Relaxation rate of a facilitated spin chain

In equilibrium the sites of an infinite chain independently hold 0 or 1, with probabilities 1/3 and 2/3. Site i is redrawn at rate 1 if at least one of the sets {i − 1} and {i + 2} holds only 1's, and is frozen otherwise. Bound the generator's gap Δ.

All bounds are rounded outwards (lower ones down, upper ones up). The percentage width comes from the printed bounds.

Minus the generator is H = Σhᵢ, where hᵢ = g(1 − average over site i), and the rate g depends on the context, which is written with a dot for that site. A site with 11 on its right is always mobile, so that string can spread to free any site, and only constants are invariant.

On 2 free sites (in parentheses) between fixed ones, the nonzero blocks of H are
0(00,01)01 (and 2 more with this spectrum): [[2,−2], [−1,1]]/3, eigenvalues 0, 1
0(00,01,10,11)10 (and 2 more with this spectrum): [[2,0,−2,0], [0,2,0,−2], [−1,0,3,−2], [0,−1,−1,2]]/3, characteristic polynomial x(x − 1)(3x² − 6x + 2), eigenvalues 0, (3 − √3)/3, 1, (3 + √3)/3
0(00,01,10,11)11 (and 2 more with this spectrum): [[4,−2,−2,0], [−1,3,0,−2], [−1,0,3,−2], [0,−1,−1,2]]/3, eigenvalues 0, 1 (×2), 2

On 3 free sites, the slowest blocks of H are
0(000,001,010,011,100,101,110,111)01 (and 2 more with this spectrum): [[2,−2,0,0,0,0,0,0], [−1,3,0,0,0,−2,0,0], [0,0,2,−2,0,0,0,0], [0,0,−1,3,0,0,0,−2], [0,0,0,0,4,−2,−2,0], [0,−1,0,0,−1,4,0,−2], [0,0,0,0,−1,0,3,−2], [0,0,0,−1,0,−1,−1,3]]/3, characteristic polynomial x(x − 1)²(3x² − 6x + 2)(9x³ − 36x² + 39x − 8), eigenvalues 0, 0.266, (3 − √3)/3, 1 (×2), 1.48, …
0(001,010,011,100,101,110,111)00: [[2,0,0,0,−2,0,0], [0,2,−2,0,0,0,0], [0,−1,3,0,0,0,−2], [0,0,0,2,0,−2,0], [−1,0,0,0,3,0,−2], [0,0,0,−1,0,3,−2], [0,0,−1,0,−1,−1,3]]/3, characteristic polynomial x(3x − 1)²(3x − 4)²(9x² − 24x + 13), eigenvalues 0, 1/3 (×2), (4 − √3)/3, 4/3 (×2), (4 + √3)/3

A short certificate, checked exactly, is M = 0.2{h₁,h₂} + 0.35{h₂,h₃} + 0.45{h₃,h₄} + 0.6{h₁,h₃} + 0.4{h₂,h₄} + {h₁,h₄} + ΣᵢΣ_P aᵢ(P) Pᵢ ≥ 0, where h = ΣP, with one projector P for each context:
context | a₁, a₂, a₃, a₄ | 1 − Σa
0·01 | 0.15, 0.3, 0.3, 0.18 | 0.07
0·11 | 0.59, 0.3, 0.15, −0.11 | 0.07
1·00 | 0.1, 0.25, 0.37, 0.21 | 0.07
1·01 | 0.2, 0.4, 0.3, 0.03 | 0.07
1·10 | −0.2, 0.35, 0.58, 0.2 | 0.07
1·11 | 0.28, −0.17, 0.75, 0.07 | 0.07
The anticommutators have total weight 1 at each distance up to 3, as in H², and farther terms commute and have products ≥ 0. So the translates of M add up to at most H² − 0.07H, and Δ ≥ 0.07.

Upper bounds. A test function Σₓe^(ikx)uₓ gives Δ ≤ f/S, its Dirichlet form over its variance, per site. Below, [w] is 1 where the string w occurs and 0 elsewhere. For u = [000000] at k = 0, f sums probability × rate × |change|² over one direction of each move that contributes: 00000(1→0)01 4/6561 × 1/3 × 4; 00000(1→0)11 8/6561 × 1/3 × 1; 10000(1→0)01 8/6561 × 1/3 × 1; 1(1→0)00000 4/2187 × 1/3 × 1. S is the Fourier sum of the covariances at all distances, and both come from unrounded values. The best few distinct bounds from each length of string, with k the best multiple of π/2 or π/3 for each u:
u | mean | covariance at distance 0, 1, … | k | S | f | Δ ≤
[0] | 1/3 | 2/9 | 0 | 2/9 | 16/81 | 8/9
[00] | 1/9 | 8/81, 2/81 | 0 | 4/27 | 4/27 | 1
[01] | 2/9 | 14/81, −4/81 | π | 22/81 | 20/81 | 10/11
[000] | 1/27 | 26/729, 8/729, 2/729 | 0 | 46/729 | 44/729 | 22/23
[101] | 4/27 | 92/729, −16/729, 8/729 | π | 140/729 | 148/729 | 37/35
[0000] | 1/81 | 80/6561, 26/6561, 8/6561, 2/6561 | 0 | 152/6561 | 44/2187 | 33/38
[00000] | 1/243 | 242/59049, 80/59049, 26/59049, 8/59049, … | 0 | 158/19683 | 44/6561 | 66/79
[000000] | 1/729 | 0.00137, 0.000455, 80/531441, 26/531441, … | 0 | 1444/531441 | 44/19683 | 297/361
Optimizing u on 2, 3, 7, 9 sites (2, 4, 64, 256 parameters, 0.4 s) gives Δ ≤ 0.859, 0.799, 0.541, 0.502 at k = 0.

Lower bounds. Let εₘ be the least nonzero level of m consecutive terms with the worst fixed boundary. Terms more than 2 apart commute, so their products are ≥ 0, and ‖h‖ ≤ 1. Squaring the block and adding its translates, as Knabe did, then gives Δ ≥ (mεₘ − 2²)/(m − 2), which no length below makes positive. More flexibly, a semidefinite program makes Σᵢⱼhᵢhⱼ/(m − |i − j|) − γΣhᵢ/m + Y⊗1 − 1⊗Y ≥ 0 on the block, where Y acts on the excited states of m − 1 terms, within each class of strings that they connect. Over all translates Y cancels and only distant products are missing, so H² ≥ γH and Δ ≥ γ.
m | largest matrix | εₘ ≥ | that boundary | unknowns in Y | γ | seconds
3 | 8 | 0.2661 | 0…01 | 39 | fails (≈ −0.15) | 0.02
4 | 16 | 0.2167 | 0…01 | 217 | 0.107 | 0.05
5 | 32 | 0.1855 | 1…00 | 945 | 0.108 | 0.4
6 | 64 | 0.1661 | 1…00 | 3937 | 0.108 | 11
7 | 128 | 0.1532 | 1…00 | – | not run | 0.05
8 | 256 | 0.1443 | 1…00 | – | not run | 0.4

What mattered at m = 5. Each version of that inequality is limited by a worst block state (uncertified), whose products at distance 0, 1, … add up to about the best γ, in units of its energy. With Y = 0 it has 15, 2, 53, 4, 26% of its energy on successive terms, whereas Y forces equal shares.
version | % of its energy in the leading contexts | products by distance | γ
Y = 0 | 0·01: 84, 0·11: 7, 1·10: 5, 1·11: 3, the rest: 1 | 1.000, −0.137, −1.027, 0.067, 0.029 | none
no products beyond distance 2 | 0·01: 59, 0·11: 16, 1·11: 11, 1·10: 10, the rest: 4 | 1.0000, −0.1267, −0.8313 | 0.0420
full | 1·00: 95, 1·10: 4, the rest: 1 | 1.000, −0.944, 0.046, 0.006, 0.0004 | 0.108

So 0.108 ≤ Δ ≤ 0.502, a width of 78% of the upper bound.